Error bounds on the spatial extent of FCP

FCP is linear, in the order F–C–P along z. It has F–C = 1.28 Å and C–P = 1.55 Å. Ĥ is the Coulomb Hamiltonian of 16 electrons (14 more are frozen) in 11 orbitals: 6σ² 7σ² 8σ² 2π⁴ 9σ² 3π⁴ of Hartree–Fock (RHF) in cc-pVDZ, and the lowest 3 of the 4 virtual combinations closest to the STO-3G space. Its rounded integrals define a finite-basis problem, not the continuum one. Energies are in mEh, with totals counted from E(RHF) = −477.965 Eh. The Fock levels are 6σ −1717 (83% on F), 7σ −991 (47% on C), 8σ −847 (59% on F), 2π −760 (89% on F), 9σ −521 (84% on P), 3π −382 (53% on P), 4π 198 (49% on C) and 10σ 371 (48% on C). Percentages are uncertified weights of orbitals on atoms and, below, of vectors in excitations i → a of the RHF determinant (only the largest are listed).

ψ is the lowest of 2377 ¹A₁ states (in C₂v), and A is the spatial extent, Σr² over the 16 active electrons, about the centre of nuclear charge (in a₀²). Operators are projected on these states. Enclose ⟨A⟩ in ψ from the means E, a and standard deviations σ, Δ of Ĥ, A in trial states φ: the normalized Møller–Plesset wavefunctions through a given order. A sharp floor under the second level may be used. Bounds are rounded outwards. Widths are taken from the printed bounds; other table entries, intermediate steps and diagnostics use unrounded values.

As an exception, ratios quoted in the text come from the printed numbers. Bounds on sin θ are rounded up, and the worst-case cos θ down.

The one-electron matrix of A has the rounded eigenvalues 2.38, 3.68 (×2), 4.06, 7.38, 9.39 (×2), 11.34 (×2), 14.11, 14.87. Filling the unrounded ones from either end with 8 pairs gives A₋ = 102.6 ≤ A ≤ A₊ = 163.8. Shell by shell, RHF gives 2×9.545 (6σ) + 2×5.326 (7σ) + 2×9.413 (8σ) + 4×10.637 (2π) + 2×12.273 (9σ) + 4×7.299 (3π) ≈ 144.86. The determinant's Δ² = 4×2.49² (3π → 4π) + 2×2.71² (8σ → 10σ) + 4×1.56² (2π → 4π) + 2×2.13² (9σ → 10σ) + 2×0.851² (7σ → 10σ) ≈ 7.73², and its σ² = 381² is 39% 3π² → 4π², 11% 9σ 3π → 4π 10σ and 10% 7σ 3π → 4π 10σ. The second ¹A₁ level (95% 3π → 4π), rounded down, is β = 177. A verified Cholesky factorization of Ĥ − β plus a rank-one term proves that only ψ lies below it (this step needs the whole matrix, and is not timed below).

Write ψ = φ cos θ + χ sin θ, with χ ⊥ φ. Any admixture of levels above β adds to the spread of φ's energy, so (Temple, Eckart) tan θ ≤ σ/(β − E), which for order 1 is 153.6/(177 + 93.3): at worst, sin θ = 0.4941 and cos θ = 0.8694. If B ⪰ 0 has mean b in φ, Cauchy–Schwarz gives ⟨B⟩ ≥ ⟨ψ|B|φ⟩²/b ≥ (b cos θ − Δ sin θ)²/b for a positive bracket (Weinhold). Here a = 144.75 and Δ = 6.553. For B = A − 102.6 the bracket is 42.15×0.8694 − 6.553×0.4941 = 33.41, so ⟨A⟩ ≥ 102.6 + 33.41²/42.15 ≈ 129.0. For B = 163.8 − A the bracket is 19.05×0.8694 − 6.553×0.4941 = 13.32, so ⟨A⟩ ≤ 163.8 − 13.32²/19.05 ≈ 154.5.

The same steps for each trial state, with the milliseconds taken to find it, give:
φ | dimension | ms | E | σ | a | Δ | sin θ ≤ | lower | upper
RHF | 1 | <0.1 | 0.0 | 381 | 144.86 | 7.73 | 0.907 | 105.3 | A₊
order 1 | 97 | 4 | −93.3 | 154 | 144.75 | 6.55 | 0.495 | 129.0 | 154.5
order 2 | 1281 | 9 | −103.1 | 75.7 | 144.47 | 6.50 | 0.262 | 138.4 | 149.0
order 3 | 2377 | 13 | −104.7 | 60.8 | 144.49 | 6.46 | 0.212 | 139.9 | 148.0
order 4 | 2377 | 17 | −105.0 | 64.5 | 144.44 | 6.47 | 0.223 | 139.6 | 148.2
order 6 | 2377 | 25 | −104.8 | 90.4 | 144.43 | 6.46 | 0.306 | 136.8 | 149.8
order 8 | 2377 | 33 | −103.8 | 134 | 144.42 | 6.47 | 0.432 | 131.7 | 152.7

Order 4 has a lower energy than order 3 but a weaker bound on θ. Every interval contains the RHF value, 144.86, so the direction of the correlation shift is not decided. The width at order 3 is 19 times 0.429, the distance from RHF's 144.860 to the uncertified true 144.431.

Diagonalization (uncertified) gives E₀ = −105.68 and ⟨A⟩ = 144.431, and locates the slack. For some of the trial states, the table compares the bound on sin θ that an exact E₀ would allow with the true value, and then shows what the error χ is made of and how much it changes ⟨A⟩:
φ | E − E₀ | Eckart's √((E − E₀)/(β − E₀)) | true sin θ | χ | unsigned cosine of χ and (A − a)φ | linear term, sin 2θ ⟨χ, Aφ⟩ | ⟨A⟩ − a
order 1 | 12 | 0.21 | 0.10 | 52% doubles | 0.22 | −0.30 | −0.32
order 2 | 2.5 | 0.095 | 0.051 | 70% doubles | 0.059 | −0.039 | −0.043
order 3 | 0.93 | 0.058 | 0.028 | 68% doubles | 0.15 | −0.052 | −0.054
order 4 | 0.64 | 0.048 | 0.017 | 65% doubles | 0.047 | −0.010 | −0.012
order 6 | 0.93 | 0.058 | 0.012 | 31% quadruples | 0.026 | 0.0039 | 0.0013

At order 2, the bound on sin θ is 5.1 times the truth: it allows for an error only 283 above E₀, while the root-mean-square excitation is 1490. For order 2, (A − a)φ is 88% singles and χ mainly doubles, and taking the two as parallel overstates the linear term 17-fold.

With order 3's sin θ ≤ 0.212, other observables are bounded too:
observable | range | RHF | a | Δ | lower | upper
kinetic energy, ½Σp² over the 16 active electrons (in Eh) | [31.7, 47.8] | 38.5 | 38.6 | 2.04 | 37.4 | 39.9
dipole moment μ_z, Σqz over all charges q, about the centre of nuclear charge (in D) | [−54.7, 33.5] | 0.3 | 0.3 | 6.87 | −5.0 | 4.6

Varying F–C, with new orbitals, order 3 gives:
F–C | β − E | σ | sin θ ≤ | range | a | Δ | lower | upper
1.10 Å | 289 | 46.0 | 0.158 | [95.9, 149.9] | 132.3 | 5.97 | 129.6 | 134.6
1.28 Å | 282 | 60.8 | 0.212 | [102.6, 163.8] | 144.5 | 6.46 | 139.9 | 148.0
1.50 Å | 278 | 58.1 | 0.205 | [111.5, 182.5] | 160.5 | 7.37 | 155.5 | 164.3
1.70 Å | 277 | 52.6 | 0.187 | [120.3, 201] | 176.0 | 8.26 | 171.0 | 179.8
2.00 Å | 230 | 54.6 | 0.232 | [130, 232] | 201 | 9.46 | 193 | 207

So ⟨A⟩ rises at each step from 1.10 Å to 2.00 Å.